Quantum free energy of a double well with a promoting mode at T = 1/2

With ħ and Boltzmann's constant 1, H = (p_x² + p_y²)/2 + V on the whole plane, and V = −2x² + y² + (1/4)(x² − y)² + (1/8)x⁴. Bound F = −T ln Z, where Z = tr e^(−H/T).

Bounds are rounded outwards (lower ones down, upper ones up), and the gaps between them come from the printed numbers, unless stated otherwise.

Expanded, V = (3/8)x⁴ − (1/2)x²y − 2x² + (5/4)y².

Take a Gaussian state centred at (47/30, 8/15) with covariances [1/5, 1/15; 1/15, 11/30] in position and [19/14, −3/14; −3/14, 6/7] in momentum. By Wick, ⟨x⁴⟩ ≈ 9.089631, ⟨x²y⟩ ≈ 1.6245926, ⟨x²⟩ ≈ 2.6544444 and ⟨y²⟩ ≈ 0.651111, so ⟨H⟩ ≈ 1.107143 + 3.408612 − 0.812296 − 5.308889 + 0.813889 ≈ −0.7915. The covariances' product has eigenvalues (n + ½)² = (117 − √111)/420, (117 + √111)/420, and those Bose occupations give the entropy S = Σ[(n + 1)ln(n + 1) − n ln n] ≈ 0.2274. Any state has ⟨H⟩ − TS ≥ F (Gibbs–Bogoliubov), so F ≤ −0.9052.

Oscillator states |n,m⟩ of frequencies 19/7 and 11/7 about (11/7, 4/7) have ⟨H⟩ ≈ 0.0763504n² + 2.63838n + 1.58117m − 0.839673, whose lowest values are −0.840, 0.741, 1.875, 2.323, 3.456, 3.904. By Peierls's inequality their Boltzmann factors sum to at most Z, so all those with n, m ≤ 17 together give F ≤ −0.8634.

From below, V = (1/14)x² + y² − (9/7)y − 283/98 + P with P = (1/4)(x² − y − 18/7)² + (1/8)(x² − 22/7)² ≥ 0. Dropping P lowers every level, and leaves a harmonic well with floor −647/196 at (0, 9/14) and ω² = 1/7, 2. The floor plus Σ T ln(2 sinh(ω/2T)), about −3.3010 − 0.1281 + 0.6766, gives F ≥ −2.7525.

Golden–Thompson, tr e^(A+B) ≤ tr e^A e^B, puts F above its classical value: Z ≤ (T/2π) ∫e^(−V/T). The first factor is 0.07958, and interval arithmetic puts the integral at most 687.53, so F ≥ −2.0011.

Jensen's inequality for paths about their centroid (Feynman–Hibbs) smears V with variance 1/(12T) = 1/6 into (3/8)x⁴ − (1/2)x²y − (13/8)x² + (5/4)y² − (1/12)y − 3/32. The same formula then bounds Z from below, with an integral of at least 126.4, so F ≤ −1.1542.

Another split, picked for its gap in a larger basis, is V = (5/4)x² + y² − 2y − 57/8 + P with P = (1/4)(x² − y − 4)² + (1/8)(x² − 5)². Now keep P, and let Π project on the harmonic well's states of few quanta. The levels of ΠHΠ bound F from above. Replacing P by the smaller PΠ(ΠPΠ)⁻¹ΠP (Bazley–Fox) bounds it from below, and changes only finitely many harmonic levels, so the rest sum exactly. Gaps are relative to the estimated mean energy above V's minimum, Δ ≈ 2.28.
quanta | states | F ≥ | F ≤ | gap/Δ | time
1 | 3 | −4.329 | 0.789 | 224% | <0.01 s
2 | 6 | −3.124 | −0.123 | 132% | <0.01 s
4 | 15 | −1.478 | −1.118 | 16% | <0.01 s
6 | 28 | −1.315 | −1.252 | 2.8% | <0.01 s
8 | 45 | −1.296 | −1.282 | 0.61% | 0.01 s
12 | 91 | −1.29243 | −1.29186 | 0.025% | 0.03 s
16 | 153 | −1.292287 | −1.292232 | 0.0024% | 0.07 s
22 | 276 | −1.2922716 | −1.2922706 | 4.4×10⁻⁵% | 0.2 s
With 28 states the first levels lie in [−0.95, −0.89], [−0.92, −0.84], [0.38, 0.46], [0.52, 0.60], [1.16, 1.27], [1.70, 1.94]. With the first split, 45 states would leave an unrounded gap of 30% of Δ. That split's harmonic bound beats the first row's lower bound.

These are the bounds on F over a range of temperatures, with each simple method's parameters chosen anew.
T | harmonic: F ≥ | classical: F ≥ | 276 states | Gaussian: F ≤ | Peierls: F ≤ | Hibbs: F ≤
1 | −3.719 | −2.362 | [−1.979, −1.978] | −1.209 | −1.215 | −1.951
1/2 | −2.753 | −2.002 | [−1.293, −1.292] | −0.905 | −0.863 | −1.154
1/4 | −2.451 | −2.187 | [−1.084, −1.083] | −0.874 | −0.840 | −0.571
1/8 | −2.359 | −2.458 | [−0.998, −0.997] | −0.873 | −0.841 | 0.258